Energy bounds for the spin-½ XXZ chain with correlated random bonds

An infinite chain has spins Sₙ of length ½ (ħ = 1). A bond of type A adds SˣₙSˣₙ₊₁ + SʸₙSʸₙ₊₁ + 2 SᶻₙSᶻₙ₊₁ to H, and one of type B adds −2 (SˣₙSˣₙ₊₁ + SʸₙSʸₙ₊₁) − 4 SᶻₙSᶻₙ₊₁. The letters form a Markov chain: A follows A with probability 1/2, and follows B with probability 3/4. Bound the ground-state energy per site, e.

Bounds are rounded outwards (lower ones down, upper ones up). Gaps come from the printed bounds.

A and B have frequencies 3/5 and 2/5. Share each term equally among the windows of three spins that hold it. H is the sum of the windows' operators, so e is at least the mean of their lowest levels.

bonds | frequency | operator | lowest level
AA | 3/10 | 0.5 (Sˣ₁Sˣ₂ + Sʸ₁Sʸ₂) + Sᶻ₁Sᶻ₂ + 0.5 (Sˣ₂Sˣ₃ + Sʸ₂Sʸ₃) + Sᶻ₂Sᶻ₃ | −(1 + √3)/4 ≈ −0.6830
AB | 3/10 | 0.5 (Sˣ₁Sˣ₂ + Sʸ₁Sʸ₂) + Sᶻ₁Sᶻ₂ − (Sˣ₂Sˣ₃ + Sʸ₂Sʸ₃) − 2 Sᶻ₂Sᶻ₃ | (1 − √57)/8 ≈ −0.8187
BA | 3/10 | −(Sˣ₁Sˣ₂ + Sʸ₁Sʸ₂) − 2 Sᶻ₁Sᶻ₂ + 0.5 (Sˣ₂Sˣ₃ + Sʸ₂Sʸ₃) + Sᶻ₂Sᶻ₃ | (1 − √57)/8 ≈ −0.8187
BB | 1/10 | −(Sˣ₁Sˣ₂ + Sʸ₁Sʸ₂) − 2 Sᶻ₁Sᶻ₂ − (Sˣ₂Sˣ₃ + Sʸ₂Sʸ₃) − 2 Sᶻ₂Sᶻ₃ | −1

So e ≥ −0.7962.

From above, cut the chain into blocks in symmetrized ground states, so that cut bonds average to zero. For example, open blocks have ground energies −1.000 for A, −1.000 for B, −2.186 for AAA, −2.278 for AAB, −2.449 for ABA, −2.630 for ABB, −2.576 for BAB and −3.000 for BBB. Cuts chosen from left to right, each after seeing the bonds of the longest allowed block and the next bond, give e ≤ −0.49999 for blocks of up to 2 spins, −0.611 for 4, −0.659 for 6, −0.683 for 8 and −0.697 for 10.

In the optimized lower bounds below, each window may pass to the next any operator on their common spins, which can beat the shares printed above. A gap is the distance to −0.697, as a fraction of |e| ≈ 0.697.

spins | words | equal shares | gap | optimized | gap | time
3 | 4 | −0.7962 | 14% | −0.7962 | 14% | 0.09 s
4 | 8 | −0.807 | 16% | −0.781 | 12% | 0.3 s
5 | 16 | −0.778 | 12% | −0.763 | 9.5% | 1 s
6 | 32 | −0.779 | 12% | −0.759 | 8.9% | 9 s

Hence −0.759 ≤ e ≤ −0.697. The lower bound comes from the optimized windows of six spins in this table, by a separate certificate that is not printed. As an uncertified estimate, a matrix-product state on a typical sample of 1500 bonds has −0.753 per site.